Temple and Schur bounds for Cr₅ as an edge-capped cubane

All 5 sites are Cr³⁺ (s = 3/2). H = Σ J Sᵢ·Sⱼ over 8 bonds (model values, cm⁻¹):
J = 21 on 3–4
J = 20 on 1–5, 2–5
J = 16 on 1–2, 1–3, 1–4, 2–3, 2–4
Bound E(S), the lowest energy of total spin S, and find the ground state's spin.

Bounds are rounded outwards (lower ones down, upper ones up), and the squared elements w and the terms of Schur's sum are rounded up. Errors and differences come from the printed numbers.

With S(…) summing spins, H is H₀ = 21 S₃·S₄ + 16 S₁·S(3,4,5) + 16 S(1,3,4,5)·S₂ plus V = 4 S₁·S₅ + 4 S₂·S₅. If S(3,4), S(3,4,5) and S(1,3,4,5) have spins a, b and c, H₀ has Kambe's levels ε = 10.5 a(a+1) − 8 b(b+1) + 8 S(S+1) − 138.75. Piece by piece,
  4 S₅·S(1,2) ≥ −4×(3/2)×(3 + 1) = −24
So V ≥ −24.

By Weyl, a sector's nth level is at least its nth ε − 24; ρ is this bound for n = 2. Its first Kambe state has ⟨H⟩ = η ≥ E, where each bond of V adds J × projection factors × the dot product of the groups it joins. V's squared elements w to other states follow from 6j symbols, and only nonzero ones are listed. Temple gives E ≥ η − Σw/(ρ − η) if η < ρ. The Schur complement gives E ≥ L if L < ρ and Σ w/(ε − 24 − L) ≤ η − L.

S = 1/2, 20 multiplets: (a, b, c) = (2, 7/2, 2) at ε = −195.75, (1, 5/2, 1) at −181.75, (1, 5/2, 2) at −181.75, (0, 3/2, 1) at −162.75, …
  η = −195.75 + 4×(3/7)×(−27/4) + 4×(9/14)×(−9/2) = −6129/28, between −218.8929 and −218.8928, and ρ = −205.75.
  To (2, 5/2, 1) at −139.75: w = 4²×3/7 < 6.858
  To (2, 5/2, 2) at −139.75: w = (4×4 − 3×4)²×3/49 < 0.9796
  Temple: E ≥ −218.8929 − 7.8376/13.1428 ≥ −219.490.
  Schur: L = −219.035 works, as 6.858/55.285 + 0.9796/55.285 ≤ 0.1241 + 0.0178 = 0.1419 ≤ 0.1421.

S = 3/2, 34 multiplets: (a, b, c) = (3, 9/2, 3) at ε = −180.75, (2, 7/2, 2) at −171.75, (2, 7/2, 3) at −171.75, (1, 5/2, 1) at −157.75, …
  η = −180.75 + 4×(1/3)×(−33/4) + 4×(11/24)×(−6) = −202.75, and ρ = −195.75.
  To (3, 7/2, 2) at −108.75: w = 4²×15/16 = 15
  To (3, 7/2, 3) at −108.75: w = (2×4 − 4)²×5/16 = 5
  Temple: E ≥ −202.75 − 20/7 ≥ −205.608, worse than Weyl's −204.75.
  Schur: L = −203.035 works, as 15/70.285 + 5/70.285 ≤ 0.2135 + 0.0712 = 0.2847 ≤ 0.285.

Diagonalization certifies −219.014532 ≤ E(1/2) ≤ −219.014531. Errors from that upper end, relative to η − E ≈ −218.8928 + 219.014531 = 0.121731, with Schur and Ritz keeping the lowest Kambe states exactly:
  Weyl: ≥ −219.75 (604%)
  Temple: ≥ −219.490 (391%)
  1 to 5 states: ≥ −219.035 (17%), ≤ −218.8928 (100%)
  9 states: ≥ −219.014532 (<0.01%), ≤ −219.014531 (<0.01%)
Second-order perturbation theory, −218.8928 − 6.858/56 − 0.9796/56 ≈ −219.033, is too low by 15% of η − E.

For other spins Weyl gives E(5/2) ≥ −164.75 from (3, 9/2, 3), E(7/2) ≥ −108.75 from (3, 9/2, 3), E(9/2) ≥ −36.75 from (3, 9/2, 3), and no less for the rest. So S = 1/2 is lowest, by between −203.035 + 219.014531 = 15.979531 and −202.75 + 219.014532 = 16.264532 cm⁻¹.